Bose–Hubbard model on the stacked kagome lattice at filling 2

Each site of the infinite stacked kagome lattice (kagome layers directly above one another) holds any number of bosons, n = b†b. A site has 4 in-plane bonds and 2 interlayer bonds.
H = −Σ_in-plane K_ij − ¼ Σ_interlayer K_ij + Σ u_i, with K_ij = b_i†b_j + h.c. and u = 15n(n − 1).
Bound e, the lowest energy per site at mean density ⟨n⟩ = 2.

Bounds and percentage ranges are rounded outwards (lower ends down, upper ends up). Gaps and other percentages come from the printed numbers.

Anderson's bound writes H as a sum of overlapping cluster Hamiltonians h, each at least its lowest level. A chemical potential handles the density: replacing u by v = u − 34n shifts e by −68. Each h conserves N = Σ n, so small N can be diagonalized (levels at or near the minimum are rounded down, to certified floors). For the tail of large N, h is bounded by a sum of one-site floors, since ±K_ij ≤ n_i + n_j.
An in-plane bond has h = −K₁₂ + (2/9)(v₁ + v₂). On |2, 2⟩, |3, 1⟩, |4, 0⟩ (symmetrized) it is [−152/9, −2√3, 0; −2√3, −92/9, −2; 0, −2, 88/9]. For N = 0…4 the lowest levels are 0, −8.556, −15.665, −18.193, −18.3851. For whole n the floor is (10/3)n² − (107/9)n ≥ 5n − 62/3 on each end, so h ≥ 5N − 124/3, which is at least −16.3334 from N = 5 on.
An interlayer bond has 1/4 times the h of an in-plane bond.
So e ≥ 68 + 2 × (−18.3851) − 4.5963 ≥ 26.633.

For the star of bonds around a site, let h be 0.65u − 28n at the centre, plus the mean of 0.33u − 13.7n − 2K over its 4 in-plane neighbours, plus the mean of 0.02u − 0.7n − 0.25K over its 2 interlayer neighbours. For N = 0…17 the lowest levels are 0, −28.042, −36.879, −40.766, −44.427, −47.864, −51.03, −52.678, −53.954, −54.895, −55.473, −55.871, −56.198, −56.317, −56.3505, −56.202, −55.951, −55.556, and none is below −55.044 from there to N = 24. For whole n the floor is 9.75n² − 40n ≥ n − 43 on the centre, 1.2375n² − 5.1625n ≥ n − 7.375 on each of 4 tips and 0.15n² − 0.625n ≥ n − 4.375 on each of 2 tips, so h ≥ N − 81.25, which is at least −56.25 from N = 25 on. The stars add up to H with u replaced by u − 42.4n, so e ≥ 84.8 − 56.3505 ≥ 28.449.

Trial states bound e from above. The best Gutzwiller product of one-site states that was found has probabilities P(0), P(1), … ≈ 0.001, 0.094, 0.812, 0.092, 0.001, <0.001, … with |⟨b⟩| = 0.89. From its unrounded amplitudes, on-site energy 32.89849 and hopping −3.59046 give e ≤ 29.309. Products of clusters of 2 sites, holding 1/4 of the in-plane bonds, give 29.234. Those of 3 sites, holding 1/2 of the in-plane bonds, give 29.135.

In the table, a cluster's bonds first have equal weights within a class, each with its share of its ends. Then each u, n and bond gets its own weight. The chemical potential is optimized for every entry. Sectors up to the listed N (lower for a row's smaller clusters) are certified one by one, on symmetric states, which hold the lowest level by Perron–Frobenius. A star's rim is the bonds among its tips. Gaps from the reweighted bounds to 29.135 are relative to T = 3.56, the size of the hopping energy in the cluster product.
clusters | sites | N ≤ | states in the largest sector | e ≥ (equal) | e ≥ (reweighted) | gap | seconds
bonds | 2, 2 | 24 | 13 | 26.633 | 26.633 | 70% | 0.2
triangles + interlayer bonds | 3, 2 | 9 | 12 | 27.442 | 27.442 | 48% | 0.1
4-rings | 4 | 12 | 119 | 27.164 | 27.164 | 55% | 0.1
stars | 7 | 24 | 24492 | 28.344 | 28.449 | 19% | 31
stars with their rims | 7 | 24 | 51324 | 28.239 | 28.451 | 19% | 120

Once averaged over the lattice's symmetries, a state has the same ⟨n⟩, ⟨u⟩ and ⟨K⟩ throughout each class, and reweighting exploits that. The optimum of the equally weighted stars with their rims has these uncertified averages:
part | averages | its best share of the class's u or K
α: 1 site of degree 6 | ⟨n⟩ = 2.00, ⟨u⟩ = 32.35 | 0.63
β: 4 sites of degree 2 | ⟨n⟩ = 2.00, ⟨u⟩ = 32.14 | 0.35
γ: 2 sites of degree 1 | ⟨n⟩ = 2.00, ⟨u⟩ = 30.55 | 0.02
4 in-plane bonds α–β | ⟨K⟩ = 1.69 | 0.97
2 interlayer bonds α–γ | ⟨K⟩ = 1.02 | 1.00
2 in-plane bonds β–β | ⟨K⟩ = 2.05 | 0.03
After reweighting, ⟨u⟩ = 32.33 on sites, ⟨K⟩ = 1.77 on in-plane bonds and ⟨K⟩ = 1.36 on interlayer bonds. Leaving the weights of n, of u or of the bonds unoptimized gives 28.302, 28.279 or 28.294. With all weights free, also making equivalent sites agree on every P(n) up to n = 5 adds nothing visible. At the reweighted optimum (28.451) the 7-site cluster has N = 14, and P(n) ≈ <0.001, 0.076, 0.848, 0.075, 0.001, <0.001, … on a site of degree 6, against 0.001, 0.087, 0.825, 0.086, 0.001, <0.001, … in the cluster product. Thus 28.451 ≤ e ≤ 29.135, and the Gutzwiller bound is too high by 4.8% to 25% of T.

With the hopping scaled by s, using reweighted triangles + interlayer bonds:
s | e ≥ | Gutzwiller e ≤ | its largest |⟨b⟩|
1/4 | 29.850 | 30.000 | 0
1/2 | 29.371 | 30.000 | 0
3/4 | 28.554 | 29.951 | 0.52
5/4 | 26.100 | 28.248 | 1.03
3/2 | 24.591 | 26.958 | 1.11
2 | 21.239 | 23.978 | 1.19
As e is concave in s, the true hopping energy at s = 1 is at least (21.239 − 29.135)/1 = −7.896 and at most (29.135 − 29.85)/0.75 < −0.953.